Ground-state energy in 7 dimensions of matter with the Gaussian core exp(−3r²)

Identical classical particles lie in 7 dimensions at mean density 1, with the pair energy v(r) = exp(−3r²). Bound e₀, the infimum of the energy per particle e over all periodic configurations, with any cell and any number of particles in it.

Bounds are rounded outwards (lower ones down, upper ones up). Gaps come from the printed bounds.

Write v = s + w with s ≥ 0 and ŵ ≥ 0. This Gaussian has v̂(0) = (π/3)^(7/2) = 1.175, more than v(0) = 1, so take w = v and s = 0. Poisson summation gives
e = b + ½ Σ n s(r) + ½ Σ m ŵ(k),
where n is the mean number of partners at distance r, m ≥ 0 is the Bragg intensity at |k| > 0 (1 for each reciprocal vector of a lattice), and transforms use exp(−2πik·x). Both sums are nonnegative, as in Onsager's argument, so e₀ ≥ b = [ŵ(0) − w(0)]/2 ≈ (1.175169 − 1)/2, which rounds down to 0.087584.

The lowest six of 8 crystals, with the nonzero sum taken over all shells and its tail bounded:
crystal | first two r (n) | first two k (m) | ½ Σ m ŵ | e, at most
D₇⁺ | 1.323 (64), 1.414 (84) | 1.323 (64), 1.414 (84) | 0.18915 | 0.27674
E₇* | 1.287 (56), 1.486 (126) | 1.346 (126), 1.903 (756) | 0.19410 | 0.28169
E₇ | 1.346 (126), 1.903 (756) | 1.287 (56), 1.486 (126) | 0.19464 | 0.28223
D₇* | 1.104 (14), 1.461 (128) | 1.281 (84), 1.811 (574) | 0.23045 | 0.31804
D₇ | 1.281 (84), 1.811 (574) | 1.104 (14), 1.461 (128) | 0.23385 | 0.32144
A₇* | 1.085 (16), 1.421 (56) | 1.219 (56), 1.724 (420) | 0.26203 | 0.34962

The sums can't both be small. For any radial Schwartz function g, Σ n g(r) − Σ m ĝ(k) = ĝ(0) − g(0), so g ≤ s and ĝ ≥ −ŵ give Cohn and Kumar's bound e₀ ≥ b + [ĝ(0) − g(0)]/2. One shell, the same in r and k, satisfies this identity for every cubic in x = πr² times e⁻ˣ if 8x² − 66x + 99 = 0 and n = m = eˣ/((4/7)x − 1). The larger root is x = 6.279, so r = 1.4138 and n = 206.1. A cubic can thus gain at most (206.1/2)(0 + 0.001638), which rounds up to 0.169. With x = πr² and y = πk², the transform takes x, x², x³ times e⁻ˣ to 3.5 − y, 15.75 − 9y + y², 86.625 − 74.25y + 16.5y² − y³ times e⁻ʸ. So
g = (−0.6328 + 0.03538x + 0.03555x² − 0.00401x³) e⁻ˣ has
ĝ = (−0.29642375 − 0.0575875y − 0.030615y² + 0.00401y³) e⁻ʸ.
Interval arithmetic proves both inequalities for this pair, which gains 0.168188125: e₀ ≥ 0.255.

Optimized polynomials, verified in the same way. Gaps are relative to the upper bound. The shells (uncertified) are the first with a weight over 0.001 in the relaxed optimum, the cheapest n, m ≥ 0 that obey Poisson's formula to that degree. No configuration need have them.
degree | r (n) | k (m) | lower bound | gap | seconds
3 | 1.414 (206) | 1.414 (206) | 0.2563 | 7.4% | 0.04
7 | 1.374 (154), 2.037 (1574) | 1.374 (154), 2.037 (1574) | 0.27044 | 2.3% | 0.05
11 | 1.368 (147), 1.988 (1161) | 1.368 (147), 1.988 (1161) | 0.27245 | 1.6% | 0.07
19 | 1.366 (145), 1.972 (1041) | 1.366 (145), 1.972 (1041) | 0.27300 | 1.4% | 0.09
31 | 1.366 (145), 1.971 (1031) | 1.366 (145), 1.971 (1031) | 0.27303 | 1.3% | 0.2
So 0.27303 ≤ e₀ ≤ 0.27674.

On the D₇⁺ crystal, the slack n (s − g)/2 or m (ŵ + ĝ)/2 of the last g is shared as 24.9% at r = 1.323, 20.4% at r = 1.414, 1.6% at r = 1.936, 27.1% at k = 1.323, 22.0% at k = 1.414, 1.6% at k = 1.936 and 2.4% farther out.

With the g of degree 31, Σ n (s − g) is at most twice the gap of 0.00371 in any configuration at least as good as the best crystal here. For r ≤ 1.1, s − g ≥ 0.0039, so a particle averages at most 2.0 partners there, where an ideal gas has 9.2.